Klein–Gordon levels of a pion bound to a uniformly charged Nd nucleus, from both sides

In the continuum in three dimensions (ħ = c = 1, unit mass), (E − V)²ψ = (1 − ∇²)ψ with V = −0.438(3 − r²/20.25)/9 for r < 4.5 and −0.438/r beyond. This models a fixed nucleus with Z = 60, with rounded parameters and no other forces, and mc² is taken as 139.6 MeV. Bound the lowest positive E for ℓ = 0, ℓ = 1 and ℓ = 2. Errors are relative to the binding energy 1 − E.

Bounds are rounded outwards (lower ones down, upper ones up). Errors come from the printed numbers.

In each sector, and for any φ(r), completing a square gives 1 − ∇² ≥ M = 1 + φ′ + (2ℓ + 2)φ/r − φ². A solution needs (E − V)² ≥ M somewhere, and V ≤ 0, so E ≥ inf L with L = V + √M. From above, a trial energy E < 1 is at or above the level once ⟨(E − V)²⟩ ≥ 1 + ⟨p²⟩ in some state, so any reduced radial function u gives E ≤ ⟨V⟩ + √(1 + ⟨p²⟩ − ⟨V²⟩ + ⟨V⟩²). From a simple start, and with coefficients from convex optimization, each step adds the term that does best and can be rounded and proved in interval arithmetic, with near ties going to the shorter formula. A few of the others, picked by rank, are compared with it, using unrounded and uncertified optima. The tables give L at a few radii, the lower bound's error, and the time to round and prove it. Errors are measured from the middle of a validated node count's interval.

Take ℓ = 0. As V ≥ −0.438/r, N = ½ + √(0.25 − 0.191844) ≈ 0.741156 gives E ≥ N/√(N² + 0.191844) ≥ 0.8609 (141%).
1. With φ = 0.3, M = 0.6/r + 0.91 and L ≥ 0.9219, tightest at r ≈ 3.9.
2. Adding r/(100 + r²) removes 85% of the error. That gain would be 97% as large with r e^(−0.1r) and 26% with 1/(10 + r). The constant drops out. With φ = 6.16r/(100 + r²), M = 1 + 18.48/(100 + r²) − 50.2656r²/(100 + r²)² and L ≥ 0.9393, tightest at r ≈ 3.0 and 10.
A node count gives 0.9423783 < E < 0.9423784.
step | L(1) | L(2.8) | L(5.1) | L(8.4) | L(10) | error | time
1 | 1.0852 | 0.9332 | 0.9278 | 0.9385 | 0.9411 | 36% | 30 ms
2 | 0.9418 | 0.9394 | 0.9458 | 0.9410 | 0.9394 | 5.3% | 60 ms
u = r e^(−0.24r) has ⟨p²⟩ = 36/625 = 0.0576, ⟨V⟩ ≈ −0.08328 and ⟨V²⟩ ≈ 0.00813, so the root is about 1.02782 and E ≤ 0.9446 (3.9%). u = r e^(−0.349√(r² + 25)) has ⟨p²⟩ ≈ 0.0611375, ⟨V⟩ ≈ −0.0872412 and ⟨V²⟩ ≈ 0.0085924, so the root is about 1.0296388 and E ≤ 0.942398 (0.034%). The Schrödinger level, near 0.943300 with its rest mass, is too high by about 1.6%.

Take ℓ = 1. As V ≥ −0.438/r, N = ½ + √(2.25 − 0.191844) ≈ 1.93463 gives E ≥ N/√(N² + 0.191844) ≥ 0.97531 (3.8%).
1. With φ = 0.224, M = 0.896/r + 0.949824 and L ≥ 0.9745, tightest at r ≈ 4.4 and ∞.
2. Adding r e^(−r) removes 81% of the error. That gain would be 63% as large with r/(25 + r²). With φ = 0.218 − 0.4r e^(−r), M = 0.872/r + 0.952476 − 2e^(−r) + 0.5744r e^(−r) − 0.16r²e^(−2r) and L ≥ 0.9759, tightest at r ≈ 9.1.
A node count gives 0.97622065 < E < 0.97622066.
step | L(3) | L(6.5) | L(11) | L(17) | L(30) | error | time
1 | 0.9930 | 0.9755 | 0.9757 | 0.9755 | 0.9752 | 7.2% | 20 ms
2 | 0.98278 | 0.97627 | 0.97597 | 0.97612 | 0.97613 | 1.3% | 80 ms
u = r² e^(−0.21r) has ⟨p²⟩ = 0.0441, ⟨V⟩ ≈ −0.0452549 and ⟨V²⟩ ≈ 0.0025639, so the root is about 1.0215596 and E ≤ 0.976305 (0.35%). u = r² e^(−0.221√(r² + 6.25)) has ⟨p²⟩ ≈ 0.045206840, ⟨V⟩ ≈ −0.045881895 and ⟨V²⟩ ≈ 0.002601297, so the root is about 1.022110900 and E ≤ 0.9762291 (0.036%).

Take ℓ = 2. As V ≥ −0.438/r, N = ½ + √(6.25 − 0.191844) ≈ 2.961332 gives E ≥ N/√(N² + 0.191844) ≥ 0.9892381 (0.035%).
1. With φ = 0.1515, M = 0.909/r + 0.97704775 and L ≥ 0.98845, tightest at r ≈ 4.4 and ∞.
2. Adding r/(1 + r²) removes 99% of the error. That gain would be 99.6% as large with r/(1 + r). With φ = 0.14628 + 0.0398r/(1 + r²), M = 0.87768/r + 0.9786021616 + 0.2786/(1 + r²) − 0.011643888r/(1 + r²) − 0.08118404r²/(1 + r²)² and L ≥ 0.989237, tightest at r ≈ 22.
A node count gives 0.989241879 < E < 0.989241880.
step | L(8) | L(15) | L(22) | L(33) | L(50) | error | time
1 | 0.98960 | 0.98945 | 0.98923 | 0.98902 | 0.98885 | 7.4% | 20 ms
2 | 0.9892497 | 0.9892382 | 0.9892370 | 0.9892377 | 0.9892390 | 0.045% | 0.1 s
u = r³ e^(−0.15r) has ⟨p²⟩ = 9/400 = 0.0225, ⟨V⟩ ≈ −0.02189640 and ⟨V²⟩ ≈ 0.00057450, so the root is about 1.01114042 and E ≤ 0.9892441 (0.021%). u = r^2.96 e^(−0.146r) has ⟨p²⟩ ≈ 0.021896792, ⟨V⟩ ≈ −0.021600459 and ⟨V²⟩ ≈ 0.000560565, so the root is about 1.010842622 and E ≤ 0.98924217 (0.0027%).

Without the node counts, the best bounds above put the steps from one of these levels to the next between 4.67 and 5.16 MeV, and between 1.816 and 1.863 MeV.